Slicing a valley into transverse oscillators

A particle in two dimensions has H = −∇² + V with V = (x² + 2)²(y − x/4)² (ħ²/2m = 1). E₀ is its lowest energy. Bound E₀ from below by solving for y at fixed x, and from above by a trial state.

Bounds are rounded outwards (lower ones down, upper ones up). Gaps and percentages come from the rounded numbers as printed.

At fixed x the y oscillator has energy at least x² + 2. So E₀ is at least the lowest level of a particle on the line, for which now V = x² + 2. That confines, though the valley's floor is flat. Its ground state is even, so work on x > 0. For real W(x), integrating ‖ψ′ + Wψ‖² by parts gives H = A†A + U, with A = d/dx + W and U = V + W′ − W² (W(0) = 0 leaves no boundary term). As A†A ≥ 0, E₀ ≥ inf U, and a number lies under U if the difference can be written with no negative term.

With W = ax, U = (1 − a²)x² + a + 2, and inf U is largest near a = 1.00. For W = x,
  W′ = 1 and W² = x²
  U = 3
so E₀ ≥ 3.

Upper bound, in the plane. Under ψ², let x and y − κx/4 be independent Gaussians with variances α and β, and means 0. The Gaussian has ⟨H⟩ = 1/(4α) + 1/(4β) + κ²/(64β) + β(3α² + 4α + 4) + (1 − κ)²(15α³/16 + 3α²/4 + α/4), and α = 2/5, β = 1/5 and κ = 4/5 give E₀ ≤ 5/8 + 5/4 + 1/20 + 152/125 + 7/625 = 15761/5000 < 3.153.

So 3.000 ≤ E₀ ≤ 3.153, a gap of 5.0% of the zero-point energy. Numerically (uncertified) E₀ ≈ 3.0833. On the same scale the lower bound misses it by 2.7%, and the upper by 2.3%. The problem on the line has its level near 3.0000, so slicing causes 100% of the best lower bound's miss.